Which occupied and virtual blocks of T1 and T2 matter: 9 electrons in 7 orbitals of Mn(CO)F⁻

Mn(CO)F⁻, bent to 120°. It lies in the xy plane. Bond lengths in Å: Mn–C 1.91; C–O 1.15. We keep 9 electrons in 7 localized ROHF/def2-SVP orbitals of the doublet, and freeze the other 40. Filled in the mean field: 1 = sp(C), 2 = π(C–O), 3 = πz(C–O), 4 = d(Mn). Half filled: 5 = σ*(Mn–C). Empty: 6 = πz*(C–O), 7 = π*(Mn–C–O).

H = Σ h_pq E_pq + ½ Σ (pq|rs)(E_pq E_rs − δ_qr E_ps), where E_pq = a_p†a_q + b_p†b_q, and a and b annihilate up and down electrons. Our bounds are for this finite model, defined by these rounded integrals, with h_pq = h_qp, (pq|rs) = (qp|rs) = (rs|pq) and all others zero. Repulsion integrals under 10 were replaced by their mean field. All energies are in millihartree.
h11 = −3473, h22 = −3578, h33 = −3566, h44 = −2628, h55 = −1632, h66 = −3165, h77 = −2910, h12 = −2, h14 = 11, h15 = 152, h17 = 82, h24 = −83, h25 = 40, h27 = −50, h36 = 56, h45 = −185, h47 = 141, h57 = 334
(11|11) = 642, (11|22) = 351, (11|33) = 357, (11|44) = 375, (11|55) = 230, (11|66) = 499, (11|77) = 464, (22|22) = 662, (22|33) = 597, (22|44) = 218, (22|55) = 171, (22|66) = 466, (22|77) = 431, (33|33) = 647, (33|44) = 216, (33|55) = 170, (33|66) = 497, (33|77) = 409, (44|44) = 630, (44|55) = 262, (44|66) = 308, (44|77) = 363, (55|55) = 221, (55|66) = 203, (55|77) = 213, (66|66) = 540, (66|77) = 452, (77|77) = 456
(12|12) = 12, (13|13) = 14, (14|14) = 23, (15|15) = 14, (16|16) = 65, (17|17) = 55, (23|23) = 29, (26|26) = 12, (27|27) = 97, (36|36) = 126, (45|45) = 10, (47|47) = 94, (57|57) = 18, (67|67) = 18
(11|15) = −47, (11|17) = −29, (11|24) = 30, (11|25) = 19, (11|27) = −81, (11|36) = 95, (11|45) = 40, (11|47) = −45, (11|57) = −56, (22|15) = −19, (22|17) = −13, (22|25) = −40, (22|27) = 109, (22|36) = −104, (22|45) = 31, (22|47) = −72, (22|57) = −72, (33|15) = −20, (33|17) = −13, (33|25) = −33, (33|27) = 87, (33|36) = −114, (33|45) = 29, (33|47) = −65, (33|57) = −65, (44|15) = −14, (44|24) = −17, (44|25) = 13, (44|27) = −47, (44|36) = 43, (44|47) = 149, (55|27) = −17, (55|36) = 18, (55|47) = 23, (66|15) = −34, (66|17) = −20, (66|24) = 14, (66|27) = −13, (66|36) = 25, (66|45) = 32, (66|47) = −51, (66|57) = −61, (77|15) = −27, (77|17) = −23, (77|24) = 12, (77|27) = −27, (77|36) = 24, (77|45) = 28, (77|47) = −24, (77|57) = −55
(12|14) = 13, (12|17) = −23, (13|16) = 28, (14|15) = 13, (14|17) = −28, (15|17) = −14, (23|67) = −14, (24|27) = −22, (24|36) = 21, (24|47) = −18, (25|27) = −28, (25|36) = 26, (26|37) = −10, (27|36) = −89, (45|47) = −13, (47|57) = 22

We want the energy E of the lowest doublet to within 0.3, using only some blocks of the three-index conditions. A block takes each factor from one class of the mean field's orbitals: occupied (o), {1,2,3,4}; singly occupied (s), {5}; virtual (v), {6,7}. The variational 2-RDM (two-electron reduced density matrix) lower bound, or bootstrap, is a semidefinite program. Its unknowns are the one- and two-body moments (expectation values), and it minimizes ⟨H⟩ under conditions that the true state meets. The moments that it finds, the minimizer, need not be those of any state. They can be taken real, and averaged over spin rotations and the changes of orbitals' signs that leave H unchanged. For an open shell, averaging over rotations makes the program smaller but the bound weaker. We start with the sum rules ⟨N⟩ = 9, ⟨E_pq N⟩ = 9⟨E_pq⟩ and ⟨S²⟩ = ¾, and with ⟨O†O⟩ ≥ 0 for every O that removes two electrons (the P condition), adds two (Q) or moves one (G). At each step we try further conditions, shortlist them, and from that list keep the cheapest that meets the target, or else the cheapest that gains at least two thirds as much as the best. A new block can be a matrix of its own, or share one with other blocks, which adds the entries between them. If it joins the last matrix that we kept, we count only the rise in cost.

For orbital 1, say, α1 = a1†a1, β1 = b1†b1, α1′ = 1 − α1, n1 = E11, m1 = 2 − n1, q1 = n1 − 1, S1 is its spin, and z1, s1 and d1 project on zero, single and double occupation. A configuration lists the number of electrons in each orbital. The upper bound comes from a trial state, here the lowest doublet eigenvector, at −15660.981. Its main configurations, with their weights rounded down, are 2222100 93.6%, 2112111 1.4%, 2220102 1.3%, 2202120 1.0%, 2022102 0.46%, 2221101 0.44%. Numbers are computed in floating point unless they are called proved. Proved bounds are rounded outwards. Unproved energies and gains can be off by 1 in their last digit, as we round them so that they add up. Working uses the printed numbers, an expectation value given without working uses the unrounded moments, and a 0 may be a small number rounded.

Step 1. P, Q and G give −15672.995, which leaves a gap of 12.014. We show a few of the moments, rounded, in units of 10⁻⁴. We mostly pick ones that differ a lot from the trial state's, or that a test below depends on.
moment | meaning | trial state | minimizer
d7 | π*(Mn–C–O) doubly occupied | 245 | 420
q5 | excess electrons in σ*(Mn–C) | −1 | 332
s5 | σ*(Mn–C) singly occupied | 9952 | 9606
m2n7 | holes in π(C–O) times electrons in π*(Mn–C–O) | 400 | 790
E74 | an electron from d(Mn) to π*(Mn–C–O) | −838 | −1019
E74² | a pair from d(Mn) to π*(Mn–C–O) | −2340 | −3191
E74n7 | an electron from d(Mn) to π*(Mn–C–O), times electrons in π*(Mn–C–O) | 75 | 211
Against the trial state, the minimizer changes the terms of H that move no electrons by +16.21. Among the others, it saves most on moving a pair from d(Mn) to π*(Mn–C–O) (−8.01), then an electron from d(Mn) to π*(Mn–C–O) (−5.10), then a pair from πz(C–O) to πz*(C–O) (−4.45).

To find the numbered tests, we scan thousands of simple three-index inequalities at the minimizer, and pick a few that it breaks, favouring short ones with a large estimated gain.

Erdahl's T1 condition is ⟨O†O + OO†⟩ ≥ 0 for any sum O of products of three annihilators. The three-body terms cancel.
(1) This tests the amplitude for moving a pair from d(Mn) to π*(Mn–C–O) with the T1 operators u = a2a7b7, v = a2a4b4 and w = a2b4a5, writing (u,v) for ⟨u†v + vu†⟩.
(u,u) = ⟨α2α7β7 + α2′α7′β7′⟩ = ⟨α2′ − α2′α7 − α2′β7 + α7β7⟩ = 221 − 218 − 177 + 420 = 246
(v,v) = ⟨α2α4β4 + α2′α4′β4′⟩ = ⟨1 − α2′ − α4′ − β4′ + α2′α4′ + α2′β4′ + α4′β4′⟩ = 10000 − 221 − 420 − 420 + 121 + 121 + 302 = 9483
(w,w) = ⟨α2β4α5 + α2′β4′α5′⟩ = ⟨α5 + α2′β4′ − α2′α5 − β4′α5⟩ = 5166 + 121 − 202 − 367 = 4718
(u,v) = ⟨a7†b7†b4a4⟩ = −1596
(u,w) = ⟨−a7†b7†b4a5⟩ = 395
(v,w) = ⟨−a5†a4 + a5†a4α2′ + a5†a4β4′⟩ = −(−24) + 26 + (−85) = −35
For O = 12u + 2v − w, (O,O) = 144(246) + 4(9483) + 4718 + 48(−1596) − 24(395) − 4(−35) = −7874, which is impossible. The trial state gives 9864.

T2 is like T1, but for products of a creator followed by two annihilators.
(2) This tests the amplitude for moving an electron from d(Mn) to π*(Mn–C–O) with the T2 operators u = b7†a2a7, v = b4†a2a7 and w = b7†a2a5.
(u,u) = ⟨α2α7β7′ + α2′α7′β7⟩ = ⟨α7 − α2′α7 + α2′β7 − α7β7⟩ = 494 − 218 + 177 − 420 = 33
(v,v) = ⟨α2β4′α7 + α2′β4α7′⟩ = ⟨α2′ − α2′β4′ − α2′α7 + β4′α7⟩ = 221 − 121 − 218 + 335 = 217
(w,w) = ⟨α2α5β7′ + α2′α5′β7⟩ = ⟨α5 − α2′α5 + α2′β7 − α5β7⟩ = 5166 − 202 + 177 − 423 = 4718
(u,v) = ⟨b7†b4α2′ − b7†b4α7⟩ = −31 − 106 = −137
(u,w) = ⟨a7†a5 − a7†a5α2′ − a7†a5β7⟩ = 82 − (−4) − 30 = 56
(v,w) = ⟨−a7†b7†b4a5⟩ = 395
For O = 14u + 8v − w, (O,O) = 196(33) + 64(217) + 4718 + 224(−137) − 28(56) − 16(395) = −13502, which is impossible. The trial state gives 3875.

A condition's cost is its number of Lagrange multipliers: one for an equation or inequality, and r(r + 1)/2 for each spin block with r rows, which makes 3724 for P, Q and G. Its least eigenvalue is that of its matrix at the current minimizer, in the moments' units, with a row for each distinct product of operators. Its gain is the rise in the bound when we add it and solve again.
condition | cost | least eigenvalue | gain
T1 on ooo | 220 | 9349 | 0.000
T1 on oos | 157 | 4637 | 0.000
T1 on oov | 606 | −20 | 0.042
T1 on oss | 10 | 28 | 0.000
T1 on osv | 172 | −32 | 0.029
T1 on ovv | 146 | −25 | 0.108
T1 on ssv | 3 | 212 | 0.000
T1 on svv | 11 | 4746 | 0.000
T1 on vvv | 3 | 9312 | 0.000
T2 on o†oo | 2380 | −18 | 0.065
T2 on o†os | 664 | −20 | 0.022
T2 on o†ov | 2608 | −45 | 0.667
T2 on o†ss | 10 | 62 | 0.000
T2 on o†sv | 172 | 4720 | 0.000
T2 on o†vv | 146 | 9297 | 0.000
T2 on s†oo | 157 | 4754 | 0.000
T2 on s†os | 46 | 4772 | 0.000
T2 on s†ov | 172 | −16 | 0.012
T2 on s†ss | 1 | 5166 | 0.000
T2 on s†sv | 13 | 4729 | 0.000
T2 on s†vv | 11 | 4558 | 0.000
T2 on v†oo | 606 | 9269 | 0.000
T2 on v†os | 172 | 4562 | 0.000
T2 on v†ov | 664 | −26 | 0.056
T2 on v†ss | 3 | 24 | 0.000
T2 on v†sv | 46 | 30 | 0.000
T2 on v†vv | 39 | 69 | 0.000
We keep T2 on o†ov, and the gap falls to 11.347.

Step 2.
moment | meaning | trial state | minimizer
m4 | holes in d(Mn) | 371 | 880
q5 | excess electrons in σ*(Mn–C) | −1 | 380
m2m4 | holes in π(C–O) times holes in d(Mn) | 10 | 535
m2n7 | holes in π(C–O) times electrons in π*(Mn–C–O) | 400 | 800
E74² | a pair from d(Mn) to π*(Mn–C–O) | −2340 | −3127

(3) This tests the amplitude for moving a pair from d(Mn) to π*(Mn–C–O) with the T2 operators u = b4†a2a7, v = b7†a2a7 and w = b7†a2a4.
(u,u) = ⟨α2β4′α7 + α2′β4α7′⟩ = ⟨α2′ − α2′β4′ − α2′α7 + β4′α7⟩ = 201
(v,v) = ⟨α2α7β7′ + α2′α7′β7⟩ = ⟨α7 − α2′α7 + α2′β7 − α7β7⟩ = 28
(w,w) = ⟨α2α4β7′ + α2′α4′β7⟩ = ⟨1 − α2′ − α4′ − β7 + α2′α4′ + α2′β7 + α4′β7⟩ = 9495
(u,v) = ⟨b7†b4α2′ − b7†b4α7⟩ = −134
(u,w) = ⟨−a7†b7†b4a4⟩ = 1563
(v,w) = ⟨a7†a4 − a7†a4α2′ − a7†a4β7⟩ = −604
For O = 8u + 5v − w, (O,O) = 64(201) + 25(28) + 9495 + 80(−134) − 16(1563) − 10(−604) = −6629, which is impossible. The trial state gives 2617.

(4) This tests the amplitude for moving a pair from d(Mn) to π*(Mn–C–O) with the T1 operators u = a2a7b7, v = a2a4b4 and w = a1b1a2.
(u,u) = ⟨α2α7β7 + α2′α7′β7′⟩ = ⟨α2′ − α2′α7 − α2′β7 + α7β7⟩ = 230
(v,v) = ⟨α2α4β4 + α2′α4′β4′⟩ = ⟨1 − α2′ − α4′ − β4′ + α2′α4′ + α2′β4′ + α4′β4′⟩ = 9458
(w,w) = ⟨α1β1α2 + α1′β1′α2′⟩ = ⟨1 − α1′ − β1′ − α2′ + α1′β1′ + α1′α2′ + β1′α2′⟩ = 9744
(u,v) = ⟨a7†b7†b4a4⟩ = −1563
(u,w) = ⟨a7†b7†b1a1⟩ = −442
(v,w) = ⟨a4†b4†b1a1⟩ = 65
For O = 19u + 3v + w, (O,O) = 361(230) + 9(9458) + 9744 + 114(−1563) + 38(−442) + 6(65) = −16692, which is impossible. The trial state gives 18453.

From here on we list a block on its own only if its least eigenvalue is negative, and among the six lowest for single blocks. We try only a few shared matrices: up to five that add a block to the last matrix that we kept and, from step 3, up to two that pair new blocks of the other type, T1 or T2. Where there are more to choose from, we compare their least eigenvalues, and favour low ones. We solve with 31 conditions, and list 11.
condition | cost | least eigenvalue | gain
T1 on oov | 606 | −24 | 0.070
T1 on osv | 172 | −6.9 | 0.002
T1 on ovv | 146 | −14 | 0.027
T2 on o†os | 664 | −17 | 0.009
T2 on s†ov | 172 | −9.9 | 0.005
T2 on v†ov | 664 | −6.4 | 0.008
T2 on o†ov and o†oo in one matrix | 7244 | −93 | 1.570
T2 on o†ov and s†ov in one matrix | 1452 | −35 | 0.280
T2 on o†ov and v†oo in one matrix | 3038 | −134 | 1.137
T2 on o†ov and v†ov in one matrix | 3224 | −59 | 0.966
T2 on o†ov and v†vv in one matrix | 615 | −47 | 0.328
We keep T2 on o†ov and v†oo in one matrix, and the gap falls to 10.210.

Step 3.
moment | meaning | trial state | minimizer
d7 | π*(Mn–C–O) doubly occupied | 245 | 392
m4 | holes in d(Mn) | 371 | 937
q5 | excess electrons in σ*(Mn–C) | −1 | 339
m4n7 | holes in d(Mn) times electrons in π*(Mn–C–O) | 689 | 1431
E74 | an electron from d(Mn) to π*(Mn–C–O) | −838 | −1002

(5) This tests the amplitude for moving an electron from d(Mn) to σ*(Mn–C) with the T1 operators u = a2a4a7 and v = a2a5a7.
(u,u) = ⟨α2α4α7 + α2′α4′α7′⟩ = ⟨α7 + α2′α4′ − α2′α7 − α4′α7⟩ = 482 + 92 − 211 − 386 = −23, which is already impossible
(v,v) = ⟨α2α5α7 + α2′α5′α7′⟩ = ⟨α2′ − α2′α5 − α2′α7 + α5α7⟩ = 219 − 194 − 211 + 374 = 188
(u,v) = ⟨−a5†a4α2′ + a5†a4α7⟩ = −7 + (−84) = −91
For O = 4u + v, (O,O) = 16(−23) + 188 + 8(−91) = −908, which is impossible. The trial state gives 426.

(6) This tests the amplitude for moving an electron from d(Mn) to π*(Mn–C–O) with the T2 operators u = b7†a2a7 and v = b4†a2a7.
(u,u) = ⟨α2α7β7′ + α2′α7′β7⟩ = ⟨α7 − α2′α7 + α2′β7 − α7β7⟩ = 482 − 211 + 148 − 392 = 27
(v,v) = ⟨α2β4′α7 + α2′β4α7′⟩ = ⟨α2′ − α2′β4′ − α2′α7 + β4′α7⟩ = 219 − 97 − 211 + 330 = 241
(u,v) = ⟨b7†b4α2′ − b7†b4α7⟩ = −39 − 98 = −137
For O = 2u + v, (O,O) = 4(27) + 241 + 4(−137) = −199, which is impossible. The trial state gives 81.

We solve with 32 conditions, and list 13.
condition | cost | least eigenvalue | gain
T1 on oov | 606 | −23 | 0.063
T1 on osv | 172 | −21 | 0.011
T1 on ovv | 146 | −22 | 0.065
T2 on o†oo | 2380 | −1.2 | 0.002
T2 on o†os | 664 | −4.7 | 0.001
T2 on s†ov | 172 | −12 | 0.004
T2 on o†ov, v†oo and o†oo in one matrix | 9580 | −70 | 1.818
T2 on o†ov, v†oo and s†sv in one matrix | 485 | −82 | 0.607
T2 on o†ov, v†oo and v†ov in one matrix | 4440 | −64 | 1.287
T2 on o†ov, v†oo and v†sv in one matrix | 990 | −40 | 0.324
T2 on o†ov, v†oo and v†vv in one matrix | 895 | −48 | 0.456
T1 on oov and osv in one matrix | 1386 | −58 | 0.277
T1 on osv and ovv in one matrix | 606 | −50 | 0.191
We keep T2 on o†ov, v†oo and v†ov in one matrix, and the gap falls to 8.923.

Step 4.
moment | meaning | trial state | minimizer
m4 | holes in d(Mn) | 371 | 882
q5 | excess electrons in σ*(Mn–C) | −1 | 214
z1 | sp(C) empty | 53 | 70
E74² | a pair from d(Mn) to π*(Mn–C–O) | −2340 | −2891
E51n6 | an electron from sp(C) to σ*(Mn–C), times electrons in πz*(C–O) | 12 | 123
Against the trial state, the minimizer changes the terms of H that move no electrons by +18.03. Among the others, it saves most on moving a pair from d(Mn) to π*(Mn–C–O) (−5.18), then an electron from d(Mn) to π*(Mn–C–O) (−5.02), then a pair from πz(C–O) to πz*(C–O) (−2.44).

(7) This tests the amplitude for moving an electron from sp(C) to σ*(Mn–C) with the T2 operators u = b1†a1a6, v = b1†a1a3 and w = b5†a1a6.
(u,u) = ⟨α1β1′α6 + α1′β1α6′⟩ = ⟨α1′ − α1′β1′ − α1′α6 + β1′α6⟩ = 72 − 70 − 59 + 60 = 3
(v,v) = ⟨α1β1′α3 + α1′β1α3′⟩ = ⟨β1′ − α1′β1′ + α1′α3′ − β1′α3′⟩ = 72 − 70 + 11 − 11 = 2
(w,w) = ⟨α1β5′α6 + α1′β5α6′⟩ = ⟨α6 + α1′β5 − α1′α6 − β5α6⟩ = 353 + 59 − 59 − 197 = 156
(u,v) = ⟨−a6†a3α1′ + a6†a3β1′⟩ = −3 + 6 = 3
(u,w) = ⟨b5†b1α1′ − b5†b1α6⟩ = −4 − 40 = −44
(v,w) = ⟨−a6†b1†b5a3⟩ = 4
For O = 5u − v + w, (O,O) = 25(3) + 2 + 156 − 10(3) + 10(−44) − 2(4) = −245, which is impossible. The trial state gives 100.

We solve with 31 conditions, and list 13.
condition | cost | least eigenvalue | gain
T1 on oss | 10 | −26 | 0.046
T1 on osv | 172 | −26 | 0.012
T1 on ovv | 146 | −23 | 0.091
T2 on o†oo | 2380 | −2.2 | 0.005
T2 on s†ov | 172 | −24 | 0.012
T2 on v†ss | 3 | −3.6 | 0.000
T2 on o†ov, v†oo, v†ov and o†oo in one matrix | 12012 | −42 | 1.261
T2 on o†ov, v†oo, v†ov and s†ov in one matrix | 2700 | −63 | 0.632
T2 on o†ov, v†oo, v†ov and s†sv in one matrix | 645 | −74 | 0.711
T2 on o†ov, v†oo, v†ov and v†os in one matrix | 2700 | −37 | 0.510
T2 on o†ov, v†oo, v†ov and v†sv in one matrix | 1310 | −45 | 0.427
T1 on oss and svv in one matrix | 37 | −66 | 0.207
T1 on osv and ovv in one matrix | 606 | −49 | 0.257
We keep T2 on o†ov, v†oo, v†ov and o†oo in one matrix, and the gap falls to 7.662.

Step 5.
moment | meaning | trial state | minimizer
m4 | holes in d(Mn) | 371 | 836
q5n7 | excess electrons in σ*(Mn–C) times electrons in π*(Mn–C–O) | −36 | 445
S2·S5 | spin correlation of π(C–O) and σ*(Mn–C) | −2 | −154
E74² | a pair from d(Mn) to π*(Mn–C–O) | −2340 | −2793
E74E75 | electrons from d(Mn) to π*(Mn–C–O) and from σ*(Mn–C) to π*(Mn–C–O) | −448 | −823

(8) This tests the amplitude for moving two electrons from d(Mn) and σ*(Mn–C) to π*(Mn–C–O) with the T2 operators u = b7†a5b5, v = a4†a5a7 and w = b4†b5a7.
(u,u) = ⟨α5β5β7′ + α5′β5′β7⟩ = ⟨β7 + α5β5 − α5β7 − β5β7⟩ = −21, which is already impossible
(v,v) = ⟨α4′α5α7 + α4α5′α7′⟩ = ⟨1 − α4′ − α5 − α7 + α4′α5 + α4′α7 + α5α7⟩ = 4978
(w,w) = ⟨β4′β5α7 + β4β5′α7′⟩ = ⟨1 − β4′ − β5 − α7 + β4′β5 + β4′α7 + β5α7⟩ = 5002
(u,v) = ⟨a7†b7†b5a4⟩ = −412
(u,w) = ⟨a7†b7†b4a5⟩ = −412
(v,w) = ⟨a4†b5†b4a5⟩ = −15
For O = 12u + v + w, (O,O) = 144(−21) + 4978 + 5002 + 24(−412) + 24(−412) + 2(−15) = −12850, which is impossible. The trial state gives 4903.

We solve with 30 conditions, and list 12.
condition | cost | least eigenvalue | gain
T1 on oss | 10 | −39 | 0.087
T1 on osv | 172 | −25 | 0.008
T1 on ovv | 146 | −24 | 0.082
T2 on s†ov | 172 | −19 | 0.010
T2 on v†ss | 3 | −21 | 0.010
T2 on o†ov, v†oo, v†ov, o†oo and o†os in one matrix | 8152 | −46 | 1.404
T2 on o†ov, v†oo, v†ov, o†oo and s†ov in one matrix | 3916 | −71 | 1.013
T2 on o†ov, v†oo, v†ov, o†oo and s†sv in one matrix | 949 | −69 | 0.787
T2 on o†ov, v†oo, v†ov, o†oo and v†os in one matrix | 3916 | −34 | 0.749
T2 on o†ov, v†oo, v†ov, o†oo and v†sv in one matrix | 1918 | −38 | 0.450
T1 on oss and svv in one matrix | 37 | −81 | 0.263
T1 on osv and ovv in one matrix | 606 | −59 | 0.307
We keep T2 on o†ov, v†oo, v†ov, o†oo and s†ov in one matrix, and the gap falls to 6.649.

Step 6.
moment | meaning | trial state | minimizer
m4 | holes in d(Mn) | 371 | 804
s5 | σ*(Mn–C) singly occupied | 9952 | 9729
m3n7 | holes in πz(C–O) times electrons in π*(Mn–C–O) | 206 | 305
E74² | a pair from d(Mn) to π*(Mn–C–O) | −2340 | −2743
E75n6 | an electron from σ*(Mn–C) to π*(Mn–C–O), times electrons in πz*(C–O) | −34 | 145

(9) This tests the amplitude for moving an electron from σ*(Mn–C) to π*(Mn–C–O) with the T1 operators u = a3a6b7 and v = a3b5a6.
(u,u) = ⟨α3α6β7 + α3′α6′β7′⟩ = ⟨α3′ − α3′α6 − α3′β7 + α6β7⟩ = 232 − 232 − 83 + 64 = −19, which is already impossible
(v,v) = ⟨α3β5α6 + α3′β5′α6′⟩ = ⟨α3′ − α3′β5 − α3′α6 + β5α6⟩ = 232 − 156 − 232 + 198 = 42
(u,v) = ⟨b7†b5α3′ − b7†b5α6⟩ = 1 − 28 = −27
For O = 3u + v, (O,O) = 9(−19) + 42 + 6(−27) = −291, which is impossible. The trial state gives 48.

We solve with 29 conditions, and list 10.
condition | cost | least eigenvalue | gain
T1 on oss | 10 | −21 | 0.016
T1 on ovv | 146 | −24 | 0.122
T2 on o†os | 664 | −14 | 0.013
T2 on o†ov, v†oo, v†ov, o†oo, s†ov and o†os in one matrix | 8792 | −41 | 0.920
T2 on o†ov, v†oo, v†ov, o†oo, s†ov and s†os in one matrix | 2078 | −36 | 0.690
T2 on o†ov, v†oo, v†ov, o†oo, s†ov and s†sv in one matrix | 1029 | −61 | 0.628
T2 on o†ov, v†oo, v†ov, o†oo, s†ov and v†os in one matrix | 4236 | −30 | 0.693
T2 on o†ov, v†oo, v†ov, o†oo, s†ov and v†sv in one matrix | 2078 | −27 | 0.302
T1 on oss and svv in one matrix | 37 | −56 | 0.098
T1 on oss and osv in one matrix | 246 | −50 | 0.119
We keep T2 on o†ov, v†oo, v†ov, o†oo, s†ov and s†sv in one matrix, and the gap falls to 6.021.

Step 7.
moment | meaning | trial state | minimizer
m4 | holes in d(Mn) | 371 | 738
s5 | σ*(Mn–C) singly occupied | 9952 | 9784
m4q5 | holes in d(Mn) times excess electrons in σ*(Mn–C) | −18 | 290
E75 | an electron from σ*(Mn–C) to π*(Mn–C–O) | 111 | 246
E75m5 | an electron from σ*(Mn–C) to π*(Mn–C–O), times holes in σ*(Mn–C) | 174 | 322
Against the trial state, the minimizer changes the terms of H that move no electrons by +13.97. Among the others, it saves most on moving an electron from σ*(Mn–C) to π*(Mn–C–O) (−3.12), then an electron from d(Mn) to π*(Mn–C–O) (−2.95), then a pair from d(Mn) to π*(Mn–C–O) (−2.67).

(10) This tests the amplitude for moving an electron from σ*(Mn–C) to π*(Mn–C–O) with the T1 operators u = a4a5b5, v = a4a5b7 and w = a4b5a7.
(u,u) = ⟨α4α5β5 + α4′α5′β5′⟩ = ⟨α4′ − α4′α5 − α4′β5 + α5β5⟩ = 369 − 258 − 256 + 167 = 22
(v,v) = ⟨α4α5β7 + α4′α5′β7′⟩ = ⟨α4′ − α4′α5 − α4′β7 + α5β7⟩ = 369 − 258 − 259 + 317 = 169
(w,w) = ⟨α4β5α7 + α4′β5′α7′⟩ = ⟨α4′ − α4′β5 − α4′α7 + β5α7⟩ = 369 − 256 − 283 + 317 = 147
(u,v) = ⟨−b7†b5α4′ + b7†b5α5⟩ = −67 + (−38) = −105
(u,w) = ⟨a7†a5α4′ − a7†a5β5⟩ = 47 − (−38) = 85
(v,w) = ⟨−a5†b7†b5a7⟩ = −42
For O = 3u + v − w, (O,O) = 9(22) + 169 + 147 + 6(−105) − 6(85) − 2(−42) = −542, which is impossible. The trial state gives 86.

We solve with 28 conditions, and list 9.
condition | cost | least eigenvalue | gain
T1 on ovv | 146 | −17 | 0.075
T2 on o†os | 664 | −19 | 0.019
T2 on o†ov, v†oo, v†ov, o†oo, s†ov, s†sv and o†os in one matrix | 8952 | −40 | 0.981
T2 on o†ov, v†oo, v†ov, o†oo, s†ov, s†sv and s†os in one matrix | 2118 | −37 | 0.515
T2 on o†ov, v†oo, v†ov, o†oo, s†ov, s†sv and v†os in one matrix | 4316 | −30 | 0.638
T2 on o†ov, v†oo, v†ov, o†oo, s†ov, s†sv and v†sv in one matrix | 2118 | −43 | 0.745
T2 on o†ov, v†oo, v†ov, o†oo, s†ov, s†sv and v†vv in one matrix | 1923 | −33 | 0.383
T1 on oss and osv in one matrix | 246 | −55 | 0.158
T1 on osv and ovv in one matrix | 606 | −44 | 0.262
We keep T2 on o†ov, v†oo, v†ov, o†oo, s†ov, s†sv and v†sv in one matrix, and the gap falls to 5.276.

We stop here, at our limit of seven steps.

T2′ extends T2 by letting each of its two squares add its own single annihilators, on any of the same orbitals, to O.
These seven additions cost 29161, and fall short of the target. For comparison, P, Q and G would leave 7.091 with all of T1 at a cost of 6958, or 0.386 with all of T2′ at a cost of 74781.

For the member of the multiplet with Sz = S, which S₊ annihilates, instead of the average over rotations, P, Q and G alone would cost 10675 and leave an energy gap of 8.217.

For the conditions that we kept, the Lagrange multipliers write H as a constant plus terms with nonnegative expectation values (a sum-of-squares certificate, too long to print). Rounding them and the trial state, checking in exact arithmetic and rounding the result outwards proves −15666.257 ≤ E ≤ −15660.980.
Evaluating the certificate in the trial state shows where the remaining gap is, rounded so as to add up: 0.667 in P, 0.528 in Q, 2.014 in G and 2.067 in T2 on o†ov, v†oo, v†ov, o†oo, s†ov, s†sv and v†sv in one matrix.